Shifting the density of three strictly correlated dipoles on 9 sites of a triangular lattice

A finite lattice model has three dipoles, at most one per site. Along two unit vectors at 60°, the sites are A (2,0), B (4,0), C (1,1), D (2,1), E (3,1), F (2,2), G (3,2), H (0,3), J (1,3):

   A   B
  C D E
     F G
  H J

The dipolar pair energy 400/r³ is rounded to w = 400, 77, 50, 22, 15, 9 at squared distances r² = 1, 3, 4, 7, 9, 13. For 0 ≤ x ≤ 0.5 the mean occupations are ρ = A 0.5 − x, B 0.5, C 0.2, D 0.3, E 0.4, F 0.3, G 0.5, H x, J 0.3. A plan is a mixture of configurations (lists of occupied sites) with these means, and V(x) is the least mean repulsion of any plan.

The pair energies are
   B   C   D   E   F   G  H   J
A 50 400 400  77  50  22 22  22
B     22  77 400  50  77  9  15
C        400  50  77  22 77  50
D            400 400  77 50  77
E                400 400 22  50
F                    400 77 400
G                        22  77
H                           400

Lower bounds. For a potential u on the sites, let c be the least of repulsion minus summed u over the 84 configurations. Averaging over a plan gives V(x) ≥ c + Σ u_i ρ_i(x), a line of slope u_H − u_A. Each u below is optimal at the stated x, and a configuration that attains c is in brackets.
1. At x = 0, u = (29, 82, 28, 142, 437, 436, 404, 0, 80) has c = 150 − 547 = −397 (ABF) and Σuρ = 635.3 − 29x, so V ≥ 238.3 − 29x.
2. At x = 0.5, u = (12, 82, 13, 144, 439, 438, 389, 0, 82) has c = 149 − 533 = −384 (AEJ) and Σuρ = 618.9 − 12x, so V ≥ 234.9 − 12x.
3. Lines 1 and 2 cross at x = 0.2, where u = (14, 82, 13, 144, 439, 440, 391, 0, 82) has c = 150 − 536 = −386 (ABF) and Σuρ = 621.5 − 14x, so V ≥ 235.5 − 14x.
4. Lines 1 and 3 cross at x ≈ 0.19, where u = (27, 82, 26, 144, 439, 440, 404, 0, 82) has c = 150 − 549 = −399 (ABF) and Σuρ = 637.1 − 27x, so V ≥ 238.1 − 27x.

Upper bounds. At both ends, and wherever the highest line changes, a plan attains it:
x = 0: 0.3 AEJ + 0.3 BDG + 0.1 ABF + 0.1 AFG + 0.1 BCF + 0.1 CEG costs 0.3·149 + 0.3·231 + 0.1·150 + 0.1·472 + 0.1·149 + 0.1·472 = 238.3.
Lines 1 and 4, x = 0.2/2 = 0.1: 0.3 AEJ + 0.3 BDG + 0.2 BCF + 0.1 AFG + 0.1 EGH costs 0.3·149 + 0.3·231 + 0.2·149 + 0.1·472 + 0.1·444 = 235.4.
Lines 4 and 3, x = 2.6/13 = 0.2: 0.3 AEJ + 0.2 BCF + 0.2 BDG + 0.1 BFG + 0.1 DGH + 0.1 EGH costs 0.3·149 + 0.2·149 + 0.2·231 + 0.1·527 + 0.1·149 + 0.1·444 = 232.7.
Lines 3 and 2, x = 0.6/2 = 0.3: 0.2 AEJ + 0.2 BCF + 0.2 BDG + 0.2 EGH + 0.1 BFH + 0.1 DGJ costs 0.2·149 + 0.2·149 + 0.2·231 + 0.2·444 + 0.1·136 + 0.1·231 = 231.3.
x = 0.5: 0.3 BFH + 0.2 BDG + 0.2 CEJ + 0.2 EGH + 0.1 DGJ costs 0.3·136 + 0.2·231 + 0.2·150 + 0.2·444 + 0.1·231 = 228.9.
Mixing neighbouring plans attains it in between, so V is exact throughout. Its greatest sag below its end-to-end chord is 1.84, and relative to that the largest gap was 11% with 2 lines and 9.4% with 3.

At a kink two potentials are optimal, so their difference stops a combination of counts n from fluctuating:
x | slope | in every optimal plan
0.1 | −29 → −27 | 2n(F) + n(DEJ) − n(AC) = 1
0.2 | −27 → −14 | n(ACG) = 1
0.3 | −14 → −12 | n(AFG) = 1
For any bias b between −27 and −14, V(x) − bx is least at x = 0.2.